Ranking 4 shapes of H₈⁷⁺

Shape I: Sites 1–8 are fixed in the xy plane at (0,2), (2,0), (2,2), (3,1), (5,1), (6,0), (6,2) and (8,0), with x in units of 0.45 and y in units of 0.45√3.
Shape II: Sites 1–8 are fixed in the xy plane at (0,1), (2,1), (3,0), (5,0), (6,1), (8,1), (9,0) and (11,0), with x in units of 0.45 and y in units of 0.45√3.
Shape III: Sites 1–8 are fixed in the xy plane at (0,0), (1,1), (3,1), (4,0), (6,0), (7,1), (9,1) and (10,2), with x in units of 0.45 and y in units of 0.45√3.
Shape IV: Sites 1–8 are fixed in the xy plane at (0,2), (1,1), (3,1), (4,0), (6,0), (7,1), (9,1) and (10,2), with x in units of 0.45 and y in units of 0.45√3.
Each site holds a proton. An electron in ℝ³ has H = −½Δ − Σ Zᵢ/rᵢ in atomic units, Zᵢ being the 8 charges and rᵢ its distances to them. How do I, II, III and IV rank by the ground energy E, and by E + U with the nuclear repulsion U?

Bounds are rounded outwards (lower ones down, upper ones up). Differences and the percentage come from the printed bounds.

First, each one's point group, its repulsion, and the upper bound from an atomic orbital exp(−Zᵢrᵢ) on the best site:
I (C₂h): U = 7/0.9 + 8/√2.43 + 4/1.8 + 4/√5.67 + 2/2.7 + 2/√9.72 + 1/√15.39 is in [18.448991, 18.448992]. Site 4 feels the potential 3/0.9 + 3/1.56 + 1/2.38 ≈ 5.68, and gives E ≤ −4.90.
II (C₂h): U = 7/0.9 + 6/√2.43 + 2/1.8 + 3/√5.67 + 4/2.7 + 1/√10.53 + 2/3.6 + 2/√17.01 + 1/√25.11 is in [17.027466, 17.027467]. Site 4 feels the potential 2/0.9 + 2/1.56 + 1/1.8 + 1/2.38 + 1/2.7 ≈ 4.85, and gives E ≤ −4.44.
III (Cs): U = 7/0.9 + 6/√2.43 + 2/1.8 + 3/√5.67 + 3/2.7 + 1/√9.72 + 2/√10.53 + 1/3.6 + 2/√17.01 + 1/√22.68 is in [17.018653, 17.018654]. Site 4 feels the potential 2/0.9 + 2/1.56 + 1/1.8 + 1/2.38 + 1/3.12 ≈ 4.80, and gives E ≤ −4.40.
IV (C₂v): U = 7/0.9 + 6/√2.43 + 1/1.8 + 4/√5.67 + 2/2.7 + 2/√9.72 + 2/√10.53 + 1/3.6 + 2/√17.01 + 1/4.5 is in [16.845680, 16.845681]. Site 3 feels the potential 2/0.9 + 2/1.56 + 1/1.8 + 1/2.7 + 1/3.24 ≈ 4.74, and gives E ≤ −4.34.

By Lieb's monotonicity theorem, E can't fall if none of the 28 distances shrinks. No matching of equal nuclei does that for any two of I, II, III and IV.

Write E = −k²/2. Relative to −½Δ + k²/2, each k/rᵢ has the eigenvalue 1/n on the nth shell of Sturmians (hydrogen orbitals with exponent k) about its site. Raising these to 1/(N+1) past shell N can only strengthen the attraction, and dropping them only weaken it, so finite matrices enclose E (Birman–Schwinger). The table has these enclosures, and how many of the 6 pairs they order.
N | I | II | III | IV | by E | by E+U | time
2 | [−6.92, −3.81] | [−6.74, −3.38] | [−6.74, −3.37] | [−6.72, −3.32] | 0 | 0 | 60 ms
4 | [−5.96, −5.44] | [−5.49, −4.67] | [−5.47, −4.66] | [−5.43, −4.59] | 1 | 3 | 90 ms
6 | [−5.888, −5.808] | [−5.34, −5.16] | [−5.32, −5.14] | [−5.27, −5.08] | 3 | 3 | 0.2 s
9 | [−5.875, −5.860] | [−5.310, −5.281] | [−5.294, −5.265] | [−5.242, −5.212] | 5 | 5 | 1.6 s

N = 9 leaves open II/III in E, and II/III in E + U. The ground state is invariant under its point group, and the same shells give a floor ρ under the second invariant level. So an invariant Gaussian trial function with variance σ² has Temple's E ≥ ⟨H⟩ − σ²/(ρ − ⟨H⟩).
II: 328 functions (21 s) give E ≤ ⟨H⟩ ≤ −5.3017992 and σ² ≤ 0.000116; with ρ = −3.94, E(II) ≥ −5.3017992 − 0.000116/1.3617992 ≥ −5.301885.
III: 656 functions (39 s) give E ≤ ⟨H⟩ ≤ −5.285498 and σ² ≤ 0.000119; with ρ = −4.64, E(III) ≥ −5.285498 − 0.000119/0.645498 ≥ −5.28569.

With the best bounds above, the differences in E are II − I in [0.558, 0.574], III − II in [0.01610, 0.01639] and IV − III in [0.043, 0.074]. So I < II < III < IV. The widest enclosure is 4.9% of the least difference between I and IV, 0.618. The differences in E + U are II − IV in [0.091, 0.122], III − II in [0.00729, 0.00758] and I − III in [0.840, 0.857]. So IV < II < III < I. II beats III although its nuclei repel more.